Two-sided bounds on the π ionization energies of catechol

Catechol, C₆H₆O₂, has the SMILES Oc1ccccc1O, whose order numbers its heavy atoms. It is held planar, with these (y, z) in Å: O1 (−1.27, −1.96), C2 (−0.63, −0.74), C3 (−1.28, 0.49), C4 (−0.52, 1.67), C5 (0.87, 1.60), C6 (1.52, 0.36), C7 (0.77, −0.81), O8 (1.40, −2.02), H on O1 (−2.23, −1.83), H on O8 (0.71, −2.71). The other hydrogens lie on the outer bisectors, with C–H = 1.09 Å. Ĥ is the Coulomb Hamiltonian of 10 π electrons (48 more are frozen) in 8 orbitals: π₁² π₂² π₃² π₄² π₅² of Hartree–Fock (RHF) in cc-pVDZ, and the 3 virtual π combinations closest to the STO-3G space. Its rounded integrals define a finite-basis problem, not the continuum one. Energies are in eV, with totals counted from E(RHF) = −380.451 Eh. The Fock levels are π₁ −16.67 (41% on O1), π₂ −15.09 (51% on O8), π₃ −12.84 (23% on C4), π₄ −9.06, π₅ −8.24 (24% on C4), π₆ 6.43, π₇ 6.74 and π₈ 12.69. Percentages are uncertified weights of orbitals on atoms and, below, of vectors in excitations i → a of the RHF determinant (only the largest are listed).

ψ is the lowest of 1176 ¹A′ states (in Cs). Bound the vertical ionization energies I₁ ≤ I₂ ≤ …, counted within each symmetry, to ²A″ states of C₆H₆O₂⁺ in the same orbitals, with trial spaces of up to n + 1 holes and n particles (1h, 2h1p, …) and sharp floors under higher levels. Bounds are rounded outwards. Widths are taken from the printed bounds; other table entries, intermediate steps and diagnostics use unrounded values.

As exceptions, the intervals for I + ε and comparisons between bounds come from the printed numbers. In the tables, the Ritz value θ₁ is an upper bound, and so is rounded up.

A converged Temple bound fixes ψ's energy at −1.8048. Counted from there, Ritz values θ_j are upper bounds on I_j. Let W be the Gram matrix of their residuals, with W₁₁ = σ₁². Let β_m be level m + 1, rounded down after an untimed diagonalization and proved by a Cholesky factorization, so that I_(m+1) ≥ β_m. If θ_m < β_m, the eigenvalues of the m×m matrix θ_j δ_jk − W_jk/√((β_m − θ_j)(β_m − θ_k)) are lower bounds on I₁ to I_m (Lehmann; Temple for m = 1).

²A″ has 2352 states, beginning with 91% π₅ hole, 90% π₄ hole, 74% π₃ hole and 81% π₂ hole, and β₁ = 8.97, β₂ = 11.71 and β₃ = 14.08. The bare π₅ hole has θ = 8.242 + 1.805, and 31% of its variance is from 2h1p terms; its largest part is 12% π₄² π₅ → π₆². At 3h2p, θ₁ = 8.306, θ₂ = 9.053, W₁₁ = 3.046, W₂₂ = 3.067 and |W₁₂| = 0.04614. Temple gives I₁ ≥ 8.306 − 3.046/(8.97 − 8.306) ≈ 3.71. For m = 2 the diagonal is 8.306 − 3.046/3.404 = 7.41 and 9.053 − 3.067/2.657 = 7.90, and the coupling 0.04614/√(3.404×2.657) = 0.0153, so I₁ ≥ 7.41 and I₂ ≥ 7.89.
space | size | ms | θ₁ | σ₁ | I₁ ≥ (m = 1) | I₁ ≥ (m = 2) | I₁ ≥ (m = 3) | I₂ without β₁ | I₃ without β₂
1h | 5 | 12 | 10.05 | 6.11 | – | −32.66 | – | [−12.37, 10.87] | ≤ 14.65
2h1p | 80 | 12 | 9.34 | 5.10 | – | −5.59 | −14.48 | [3.63, 10.06] | [3.86, 13.05]
3h2p | 470 | 22 | 8.31 | 1.75 | 3.71 | 7.41 | 7.77 | [8.44, 9.06] | [9.92, 11.84]
4h3p | 1280 | 220 | 8.26 | 1.05 | 6.71 | 7.93 | 8.06 | [8.79, 9.00] | [11.16, 11.76]
5h4p | 2027 | 780 | 8.2297 | 0.171 | 8.1903 | 8.2213 | 8.2247 | [8.9682, 8.9731] | [11.703, 11.720]
6h5p | 2312 | 1100 | 8.2294 | 0.0775 | 8.2212 | 8.2276 | 8.2283 | [8.9720, 8.9728] | [11.7157, 11.7190]
At 3h2p, m = 3 is 8.5 times as tight as Temple.

The best bounds, including those from β, compare with Koopmans' theorem (ε is the Fock level, as rounded) as follows, for the distinct tabulated levels enclosed to within 2 eV:
state | largest part | I | width/I | Koopmans' −ε | I + ε
1 ²A″ | 91% π₅ hole | [8.2283, 8.2294] | 0.013% | 8.24 | [−0.0117, −0.0106]
2 ²A″ | 90% π₄ hole | [8.9720, 8.9728] | 0.0089% | 9.06 | [−0.0880, −0.0872]
3 ²A″ | 74% π₃ hole | [11.7157, 11.7190] | 0.028% | 12.84 | [−1.1243, −1.1210]